Casimir bounds for V₁₂ as a 12-site fragment of the triangular lattice

Sites 1, 3, 5, 6, 7, 8, 10, 12 are V³⁺ (s = 1); sites 2, 4, 9, 11 are V⁴⁺ (s = 1/2). H = Σ J Sᵢ·Sⱼ over 19 bonds (model values, cm⁻¹):
J = 30 on 5–6, 5–7, 5–8, 6–8, 7–8
J = 20 on 1–4, 2–5, 2–6, 3–4, 4–5, 4–7, 6–9, 7–11, 8–9, 8–11, 9–10, 9–12
J = −10 on 1–3, 10–12
Bound E₀, the lowest of its 104,976 energies, by splitting H into solvable pieces.

Bounds are rounded outwards (lower ones down, upper ones up). Gaps, the slack and its shares come from the printed numbers.

If H is a sum of pieces, E₀ is at least the sum of their lowest eigenvalues. S(A) sums the spins on the sites A, so S(A)² = Σ s(s+1) + 2Σ Sᵢ·Sⱼ. Two such spins of sizes a and b, coupled to c (written a ⊗ b → c), have S(A)·S(B) = [c(c+1) − a(a+1) − b(b+1)]/2. Images are under the 8 symmetries generated by (10 12), (1 3) and (1 10)(2 11)(3 12)(4 9)(5 8)(6 7).

Minimizing each bond, E₀ ≥ −2×10×1×1 − 12×20×(1/2)×(1 + 1) − 5×30×1×(1 + 1) = −560. That would need S₅·S(2,4,6,7,8) = −2×1 − 3×2 = −8, below its minimum −5.

A star is a site with some of its neighbours. A linear program shares the couplings among stars:
  20 S₄·S(1,3,5,7) ≥ −20×(1/2)×(4 + 1) = −50; likewise S₉·S(6,8,10,12)
  15 S₅·S(2,6,7,8) ≥ −15×1×(7/2 + 1) = −67.5; likewise S₈·S(5,6,7,11)
  15 S₆·S(2,5,8) ≥ −15×1×(5/2 + 1) = −52.5; likewise S₇·S(5,8,11)
  5 S₂·S(5,6) ≥ −5×(1/2)×(2 + 1) = −7.5; likewise S₁₁·S(7,8)
  −10 S₁·S₃ ≥ −10×1×1 = −10; likewise S₁₀·S₁₂
Pairs in several pieces get their full J: 15 + 5 = 20 on 2–5, 2–6; 2×15 = 30 on 5–6, 5–7, 5–8 (and pairs equivalent by symmetry). So E₀ ≥ −2×50 − 2×67.5 − 2×52.5 − 2×7.5 − 2×10 = −375. No weights do better: ⟨Sᵢ·Sⱼ⟩ = 1 on 1–3, 10–12; −0.75 on 1–4, 2–5, 2–6, 3–4, 7–11, 8–11, 9–10, 9–12; −0.5 on 4–5, 4–7, 6–9, 8–9; −1 on 5–6, 5–8, 7–8; −1.75 on 5–7, 6–8 obeys all such inequalities at this energy. But it makes S(4,5,7)² = 4.75 + 2×(−2×0.5 − 1.75) = −0.75, below its minimum 0.75.

Adding triangles:
  5 S₄·S(1,3,5,7) ≥ −5×(1/2)×(4 + 1) = −12.5; likewise S₉·S(6,8,10,12)
  5 S₂·S(5,6) ≥ −5×(1/2)×(2 + 1) = −7.5; likewise S₁₁·S(7,8)
  7.5 S(2,5,6)² ≥ 7.5×(1/2)×(3/2) = 5.625; likewise S(7,8,11)²
  15 S₄·S(1,3) ≥ −15×(1/2)×(2 + 1) = −22.5; likewise S₉·S(10,12)
  7.5 S(4,5,7)² ≥ 7.5×(1/2)×(3/2) = 5.625; likewise S(6,8,9)²
  7.5 S(5,6,8)² ≥ 0; likewise S(5,7,8)²
  −10 S₁·S₃ ≥ −10×1×1 = −10; likewise S₁₀·S₁₂
Pairs in several pieces get their full J: 15 + 5 = 20 on 1–4, 2–5, 2–6, 4–5, 4–7; 2×15 = 30 on 5–6, 5–7, 5–8 (and pairs equivalent by symmetry). Subtract the squares' s(s+1) terms, 30×0.75 + 105×2 = 232.5. So E₀ ≥ −2×12.5 − 2×7.5 + 2×5.625 − 2×22.5 + 2×5.625 − 2×10 − 232.5 = −315. Bicliques such as S(2,8)·S(5,6) gain nothing.

S(A)², S(B)² and S(A)·S(B) commute, so mixed pieces are solvable too, bonded or not:
  19.1 S₄·S(1,3,5,7) + 1.4 S(1,3,5,7)² is least at 1/2 ⊗ 3 → 5/2: 19.1×(−2) + 1.4×12 = −21.4 [2 images]
  −2.8 S(5,7)·S(1,3,4) + 1.75 S(5,7)² + 0.45 S(1,3,4)² is least at 0 ⊗ 1/2 → 1/2: −2.8×0 + 1.75×0 + 0.45×0.75 = 0.3375 [2 images]
  3.7 S₆·S(2,5,8,9) + 0.95 S(2,5,8,9)² is least at 1 ⊗ 1 → 0: 3.7×(−2) + 0.95×2 = −5.5 [2 images]
  −1.9 S(2,5)·S(8,9) + 0.9 S(2,5)² + 0.85 S(8,9)² is least at 1/2 ⊗ 1/2 → 1: −1.9×0.25 + 0.9×0.75 + 0.85×0.75 = 0.8375 [2 images]
  20 S(5,8)·S(6,7) + 15 S(5,8)² is least at 2 ⊗ 2 → 0: 20×(−6) + 15×6 = −30
  16.3 S₂·S(5,6) + 3.15 S(5,6)² is least at 1/2 ⊗ 1 → 1/2: 16.3×(−1) + 3.15×2 = −10 [2 images]
  −13.7 S₁·S₃ ≥ −13.7×1×1 = −13.7; likewise S₁₀·S₁₂
  0.1 S₄·S₅ ≥ −0.1×(1/2)×(1 + 1) = −0.1; likewise S₈·S₉
Pairs in several pieces get their full J: 2.8 + 0.9 − 13.7 = −10 on 1–3; 19.1 + 0.9 = 20 on 1–4; 2.8 − 2.8 = 0 on 1–5, 1–7; 16.3 + 1.9 + 1.8 = 20 on 2–5; 16.3 + 3.7 = 20 on 2–6; 1.9 − 1.9 = 0 on 2–8, 2–9, 4–8; 19.1 + 1.9 + 1.7 + 0.1 − 2.8 = 20 on 4–5; 19.1 + 3.7 − 2.8 = 20 on 4–7; 20 + 6.3 + 3.7 = 30 on 5–6; 20 + 3.7 + 3.5 + 2.8 = 30 on 5–7; 30 + 2×1.9 − 2×1.9 = 30 on 5–8 (and pairs equivalent by symmetry). Subtract the squares' s(s+1) terms, 8.2×0.75 + 69.9×2 = 145.95. So E₀ ≥ −2×21.4 + 2×0.3375 − 2×5.5 + 2×0.8375 − 30 − 2×10 − 2×13.7 − 2×0.1 − 145.95 = −275.

Any state's mean energy bounds E₀ from above. A collinear state with 4, 6, 7, 9 down frustrates 2–5, 4–7, 5–8, 6–9, 8–11 and gives −4×30 − 10×10 + 4×10 + 30 = −150. In a coupled state Sᵢ acts as gᵢS(A) (projection theorem), with g = 1 at first. Joining A to B adds the energy K times the product S(A)·S(B), where K = Σ J gᵢgⱼ over the bonds between them:
  Align S(1,3) to 2: g = 1/2, inner bonds −10×1 = −10.
  Align S(2,8) to 3/2: g = 1/3 for s = 1/2 and 2/3 for s = 1.
  Align S(5,11) to 3/2: g = 1/3 for s = 1/2 and 2/3 for s = 1.
  Align S(6,7) to 2: g = 1/2.
  Align S(10,12) to 2: g = 1/2, inner bonds −10×1 = −10.
  S(1,3) with S₄, 2 ⊗ 1/2 → 3/2: product (3.75 − 6 − 0.75)/2 = −1.5, K = 2×20×(1/2) = 20, energy −30; g scales by (6 − 1.5)/3.75 = 6/5 and −1/5.
  S(1,3,4) with S(10,12), 3/2 ⊗ 2 → 1/2: product (0.75 − 3.75 − 6)/2 = −4.5, K = 0, energy 0; g scales by (3.75 − 4.5)/0.75 = −1 and 2.
  S(2,8) with S(6,7), 3/2 ⊗ 2 → 3/2: product (3.75 − 3.75 − 6)/2 = −3, K = 20×(1/3)×(1/2) + 2×30×(1/2)×(2/3) = 70/3, energy −70; g scales by (3.75 − 3)/3.75 = 1/5 and 4/5.
  S(1,3,4,10,12) with S₉, 1/2 ⊗ 1/2 → 0: product (0 − 0.75 − 0.75)/2 = −0.75, K = 2×20 = 40, energy −30.
  S(2,6,7,8) with S(5,11), 3/2 ⊗ 3/2 → 0: product (0 − 3.75 − 3.75)/2 = −3.75, K = 20×(1/15)×(2/3) + 2×30×(2/5)×(2/3) + 20×(1/3)×(2/5) + 30×(2/15)×(2/3) + 20×(2/15)×(1/3) = 208/9, energy −260/3.
So E₀ ≤ −2×10 − 2×30 − 70 − 260/3 = −710/3, with S = 0.

method | certified E₀ | relative gap to −248.73
19 bonds | ≥ −560.00 | 125%
+ 102 stars | ≥ −375.00 | 51%
+ 8 triangles | ≥ −315.00 | 27%
+ 5 bicliques | ≥ −315.00 | 27%
15 pieces as above | ≥ −275.00 | 11%
best mixed pieces found on pairs, ≤ 6 connected sites, stars or bicliques (0.1 s) | ≥ −272.63 | 9.6%
SDP, ⟨O†O⟩ ≥ 0 for O linear in the spins (26 moments, <0.1 s) | ≥ −386.67 | 55%
SDP, O quadratic (562 moments, 0.4 s) | ≥ −253.11 | 1.8%
collinear | ≤ −150.00 | 40%
coupled | ≤ −236.66 | 4.9%
matrix-product state (34 multiplets kept, S = 0, 0.5 s) | ≤ −248.73 | 0

Uncertified ⟨Sᵢ·Sⱼ⟩, averaged over images, in the matrix-product state (coupled state in brackets): 1.000 (1.000) on 1–3, −0.728 (−0.750) on 1–4, −0.241 (−0.167) on 2–5, −0.494 (−0.500) on 2–6, −0.186 (0.000) on 4–5, −0.072 (0.000) on 4–7, −0.966 (−1.000) on 5–6, −1.230 (−1.000) on 5–7, 0.032 (−0.333) on 5–8. The last split's slack, −248.73 + 275 = 26.27, divides among its pieces by how far their means in that state (from unrounded correlations) exceed their minima:
piece | mean | minimum | share with images
16.3 S₂·S(5,6) + 3.15 S(5,6)² | −5.47 | −10 | 34%
−2.8 S(5,7)·S(1,3,4) + 1.75 S(5,7)² + 0.45 S(1,3,4)² | 3.1 | 0.3375 | 21%
−1.9 S(2,5)·S(8,9) + 0.9 S(2,5)² + 0.85 S(8,9)² | 2.9 | 0.8375 | 16%
20 S(5,8)·S(6,7) + 15 S(5,8)² | −26.9 | −30 | 12%
19.1 S₄·S(1,3,5,7) + 1.4 S(1,3,5,7)² | −20.1 | −21.4 | 10%
3.7 S₆·S(2,5,8,9) + 0.95 S(2,5,8,9)² | −4.66 | −5.5 | 6%
0.1 S₄·S₅ | −0.02 | −0.1 | 1%
−13.7 S₁·S₃ | −13.7 | −13.7 | 0%